Weighted clusters for a compass-type model on an eight-coordinated trigonal net, K = (−1, −0.8)

Spins 1/2 with Pauli matrices σ = (X, Y, Z) sit on an infinite eight-coordinated trigonal net. Its 3D cell has three sites (A1 to A3), and A2(1,0,0) is A2 shifted by (1,0,0) cells. Each cell's twelve bonds form two symmetry classes:
class 1, K₁ = −1: x-bonds A1–A2(1,0,0), A1–A2(−1,1,−1), A1–A3(−1,1,0), A1–A3(0,−1,−1), A2–A3(0,0,1), A2–A3(−1,−1,−1) (making sheets)
class 2, K₂ = −0.8: y-bonds A1–A2, A1–A2(0,1,−1), A1–A3(−1,0,0), A1–A3(0,0,−1), A2–A3, A2–A3(−1,−1,0) (making a connected net)
H = Σ K σᵞᵢσᵞⱼ counts each bond once. Here γ is the bond's own axis. Bound the ground-state energy per site, e.

Bounds are rounded outwards (lower ones down, upper ones up), and a tiny safety margin can shift even round values. Gaps and percentages come from the printed numbers.

Let k₁, k₂ be the means of ⟨σᵞσᵞ⟩ over each class. Then e = −2k₁ − 1.6 k₂. A site's half of its bonds splits by axis into anticommuting sums, with norms (2, 1.6) at A1. Their squares add, so e ≥ −√(2² + 1.6²) ≥ −2.5613.

Any state bounds e from above. These repeat a unit along the given cell vectors, perhaps with commuting or disjoint gates on top, so that interval arithmetic can evaluate them on the infinite lattice.
optimized unit | repeated by | e ≤
three unentangled spins | (1,0,0) (0,1,0) (0,0,1) | −2 + 10⁻⁶
three spins with 12 commuting gates exp(−iθSᶻSᶻ), one a bond, in local axes | (1,0,0) (0,1,0) (0,0,1) | −2.0788
one 12-site cluster | (1,1,1) (1,−1,1) (1,−1,−1) | −2 + 10⁻⁶
one 12-site cluster joined by three 4-site gates | (1,0,2) (1,0,0) (1,−2,0) | −2.0268

For Anderson's cluster bound, spread one cell's total couplings, −6 for k₁ and −4.8 for k₂, over the matching terms in a cluster, to make an operator W. Averaged over its symmetry copies, ⟨W⟩ = 3e in the ground state, so e ≥ λ/3 for its lowest eigenvalue λ. The weights can be tuned, and other terms added with weights that cancel over equivalent places, since neither changes that average. These are five of 38 clusters tried with tuned weights, each the best trade-off of bound and simplicity in its size range, except IV, picked as a weaker contrast:
I, a class-1 triangle with two of its 18 neighbours: A1, A2(1,0,0), A3(0,−1,−1), A1(1,0,0), A3(0,−1,0)
II, a square with four of its 22 neighbours: A1, A2, A1(−1,0,0), A2(−1,1,−1), A3(−1,1,0), A3(−1,−1,−1), A3(−1,0,0), A3(−1,0,−1)
III, a class-1 triangle with eight of its 18 neighbours: A1, A2(1,0,0), A3(0,−1,−1), A1(1,0,0), A3(0,−1,0), A2(0,1,−1), A2(0,−1,−1), A2, A2(1,0,−1), A3(1,0,0), A1(1,−1,1)
IV, A1 with four of its eight neighbours and six further sites: A1, A2, A3(−1,0,0), A3(0,0,−1), A2(0,1,−1), A3, A2(0,1,0), A2(0,0,−1), A3(−1,0,−1), A1(1,−1,0), A1(−1,1,0)
V, A1 with its eight neighbours and four further sites: A1, A2(1,0,0), A3(−1,1,0), A3(0,−1,−1), A2(−1,1,−1), A2, A3(−1,0,0), A3(0,0,−1), A2(0,1,−1), A1(1,0,0), A1(−1,0,0), A1(0,1,0), A1(0,−1,0)

The table has certified lower bounds on e, with the number of free weights in brackets. The gap is from a row's best bound to the best trial state's energy, relative to that energy's magnitude, 2.0788.
cluster | sites | bonds by class | equal weights | tuned weights | added pair terms | added four-site terms | gap | seconds
I | 5 | 3+2 | −2.7494 | −2.4221 (1) | −2.4221 (3) | none free | 17% | <0.1
II | 8 | 6+4 | −2.3803 | −2.2798 (3) | −2.2291 (21) | not run | 7.2% | 0.5
III | 11 | 7+8 | −2.2499 | −2.2093 (6) | −2.1755 (42) | not run | 4.7% | 8
IV | 11 | 6+8 | −2.9198 | −2.4221 (2) | −2.3811 (15) | not run | 15% | 2
V | 13 | 10+8 | −2.2349 | −2.1797 (3) | −2.1478 (21) | not run | 3.3% | 15
On V, tuned weights close 35% of the gap from −2.2349 and added pair terms 20%. The 8 sites of II beat the 11 of IV by 0.152.

Number the sites of V from 1 to 13. Each row's terms share its weight evenly.
for | terms | equal weight | mean in a ground state of that W | tuned weight
k₁ | 1–2, 1–3, 1–4, 1–5 | −2.4 | 0.814 | −5.7
k₁ | 2–4, 3–5 | −1.2 | 0.866 | 1.5
k₁ | 6–11, 7–13, 8–12, 9–10 | −2.4 | 0.875 | −1.8
k₂ | 1–6, 1–7, 1–8, 1–9 | −2.4 | 0.303 | −3.9
k₂ | 2–10, 3–12, 4–13, 5–11 | −2.4 | 0.368 | −0.9
Equal weights let k₁ be 0.814 on 1–2 but 0.875 on the equivalent 6–11. Tuning gives these two terms the weights −1.4 and −0.45, and both means become 0.815 in a mixture of the tuned W's lowest states. With these rounded weights, interval Cholesky factorization proves W ≥ −6.5392, so e ≥ −2.1798. The table's −2.1797 comes from a separate certificate, with the weights tuned to seven decimals.

The best lower bound is the table's entry for V with added pair terms, whose certificate isn't printed. So −2.1478 ≤ e ≤ −2.0788, which is 0.0788 to 0.1478 below the unentangled state's −2.
uncertified mean | optimum of cluster V | best trial state | difference × coefficient in e
k₁ | 0.8585 | 0.9618 | −0.2066
k₂ | 0.2692 | 0.0971 | 0.2754
The last column adds up to 0.0688, which differs from cluster V's gap of 0.0690 owing to rounding.

Retuning cluster III, without added terms, at other values of K₂ gives these bounds, beside its uncertified means:
K₂ | e ≥ | k₁ | k₂
−1.4 | −3.0819 | 0.31 | 0.88
−1.2 | −2.7411 | 0.39 | 0.82
−1 | −2.4362 | 0.53 | 0.69
−0.6 | −2.0871 | 0.92 | 0.20
−0.4 | −2.0301 | 0.98 | 0.09
0 | −2.0001 | 1.00 | 0.00
Used as a trial state at another K₂, the original ground state has energy e + (2k₂)(K₂ + 0.8), which can't be below that row's bound. Since e ≤ −2.0788, K₂ = −0.4 gives k₂ ≥ (−2.0301 + 2.0788)/0.8 ≥ 0.060 and K₂ = −1.2 gives k₂ ≤ (−2.7411 + 2.0788)/(−0.8) ≤ 0.828.